Be³⁺ in a quarter ball with a harmonic potential: hypervirial bounds

In atomic units, H = −½∇² − 4/r + 0.005r² acts in the 3D continuum region r < 4, 0 < φ < π/2, with ψ = 0 at r = 4 and ψ = 0 on the flat part of the boundary. Use moments of the density to locate E, the lowest level with the angular factor sin²θ sin 2φ, and its force on the wall at r = R = 4, meaning −∂E/∂R at fixed potential. Levels are counted within that sector.

Bounds, including intermediate ones, are rounded outwards (lower ones down, upper ones up), and the e at which the search starts is rounded down. Gaps come from the printed numbers.

With r = 4x and e = 32E, u = r × (radial function) obeys −u″ + Qu = eu, where Q = 6/x² − 32/x + (64/25)x². Let ∫u² dx = 1 and w = u′(1)². For g(0) = 0, the commutator with g∂ + ∂g gives ⟨Dg⟩ = g(1)w, where Dg = ½g‴ + 2(e − Q)g′ − Q′g. So
  g = x: w = 2e + 32⟨1/x⟩ − (256/25)⟨x²⟩
  g = x²: w = 4e⟨x⟩ − 12⟨1/x⟩ + 96 − (384/25)⟨x³⟩
  g = x³: w = 6e⟨x²⟩ − 21 + 160⟨x⟩ − (512/25)⟨x⁴⟩
  g = x⁴: w = 8e⟨x³⟩ − 24⟨x⟩ + 224⟨x²⟩ − (128/5)⟨x⁵⟩
  g = x⁵: w = 10e⟨x⁴⟩ − 18⟨x²⟩ + 288⟨x³⟩ − (768/25)⟨x⁶⟩
  g = x⁶: w = 12e⟨x⁵⟩ + 352⟨x⁴⟩ − (896/25)⟨x⁷⟩
  g = x⁷: w = 14e⟨x⁶⟩ + 33⟨x⁴⟩ + 416⟨x⁵⟩ − (1024/25)⟨x⁸⟩
  g = x⁸: w = 16e⟨x⁷⟩ + 84⟨x⁵⟩ + 480⟨x⁶⟩ − (1152/25)⟨x⁹⟩
If Dg > 0 inside and g(1) ≤ 0, the two sides have opposite signs, so no level has that e. Dg is linear in e, so checking two energies excludes all between. The windows below are placed knowing the levels, from local-energy bounds.

The term 0.005r² is at least 0. Removing the wall at r = 4 lowers every level, to the Coulomb level n = 2 + 1 = 3, so E ≥ −4²/(2·3²) ≥ −0.8889. The search therefore starts at e = −29.

g = 2x − 26x² + 230x³ − 874x⁴ + 1643x⁵ − 1646x⁶ + 848x⁷ − 177x⁸ has g(1) = 0 and
  x·Dg = e(4x − 104x² + 1380x³ − 6992x⁴ + 16430x⁵ − 19752x⁶ + 11872x⁷ − 2832x⁸) + 376 − 7326x + 57776x² − (5634262/25)x³ + (11839584/25)x⁴ − (2780592/5)x⁵ + (1801372/5)x⁶ − (3385824/25)x⁷ + (1474816/25)x⁸ − (868352/25)x⁹ + (203904/25)x¹⁰.
At e = −29 that is 376 − 7442x + 60792x² − (6634762/25)x³ + (16908784/25)x⁴ − (5162942/5)x⁵ + (4665412/5)x⁶ − (11993024/25)x⁷ + (3528016/25)x⁸ − (868352/25)x⁹ + (203904/25)x¹⁰, which stays above 1.6 on 0 < x < 1, coming closest near x = 0.37.
At e = −27 that is 376 − 7434x + 60584x² − (6565762/25)x³ + (16559184/25)x⁴ − (4998642/5)x⁵ + (4467892/5)x⁶ − (11399424/25)x⁷ + (3386416/25)x⁸ − (868352/25)x⁹ + (203904/25)x¹⁰, which stays above 0.35 on 0 < x < 1, coming closest near x = 0.42.
This excludes −29 ≤ e ≤ −27.

g = 5x + 13x² − 577x³ + 2932x⁴ − 6335x⁵ + 6898x⁶ − 3749x⁷ + 813x⁸ has g(1) = 0 and
  x·Dg = e(10x + 52x² − 3462x³ + 23456x⁴ − 63350x⁵ + 82776x⁶ − 52486x⁷ + 13008x⁸) + 4 + 13365x − 162688x² + (3853734/5)x³ − (45616992/25)x⁴ + (57904899/25)x⁵ − (7831756/5)x⁶ + (2924256/5)x⁷ − (6180608/25)x⁸ + (3838976/25)x⁹ − (936576/25)x¹⁰.
At e = −13 that is 4 + 13235x − 163364x² + (4078764/5)x³ − (53240192/25)x⁴ + (78493649/25)x⁵ − (13212196/5)x⁶ + (6335846/5)x⁷ − (10408208/25)x⁸ + (3838976/25)x⁹ − (936576/25)x¹⁰, which stays above 1.2 on 0 < x < 1, coming closest near x = 0.61.
At e = −10 that is 4 + 13265x − 163208x² + (4026834/5)x³ − (51480992/25)x⁴ + (73742399/25)x⁵ − (11970556/5)x⁶ + (5548556/5)x⁷ − (9432608/25)x⁸ + (3838976/25)x⁹ − (936576/25)x¹⁰, which stays above 0.68 on 0 < x < 1, coming closest near x = 0.66.
This excludes −13 ≤ e ≤ −10.

Local-energy bounds show that the lowest level is the only one between e = −27 and −13, with the next Δ ≈ 39.1 higher. For each degree of g, linear programs extend chains of excluded windows inwards from those two values until the steps become small, each aimed part of the way to the known level and checked exactly. On what is left, any g with g(1) = 1 puts w between the extremes of Dg.
degree | new windows | e ≥ | e ≤ | gap/Δ | w ≥ | w ≤ | seconds
4 | 0 | −27 | −13 | 0.36 | 0 | 39 | 0.05
6 | 0 | −27 | −13 | 0.36 | 12 | 38 | 0.08
8 | 7 | −26.4 | −21.2 | 0.13 | 13.7 | 21.8 | 0.2
10 | 10 | −25.0 | −23.2 | 0.046 | 15.7 | 18.4 | 0.3
12 | 12 | −24.49 | −24.37 | 0.0031 | 16.46 | 16.63 | 0.5
14 | 13 | −24.444 | −24.400 | 0.0011 | 16.523 | 16.590 | 0.7
16 | 11 | −24.4161 | −24.4146 | 3.8e-5 | 16.5651 | 16.5673 | 0.7
The best of these give −0.763004 ≤ E ≤ −0.762956, and the force w/(2R³) = w/128 lies between 0.129414 and 0.129433.

The eigenfunction has e ≈ −24.42, ⟨1/x⟩ ≈ 2.139, ⟨x⟩ ≈ 0.5220 and ⟨x²⟩ ≈ 0.2973 (uncertified), so the first relation reads w ≈ −48.84 + 68.45 − 3.04 ≈ 16.6.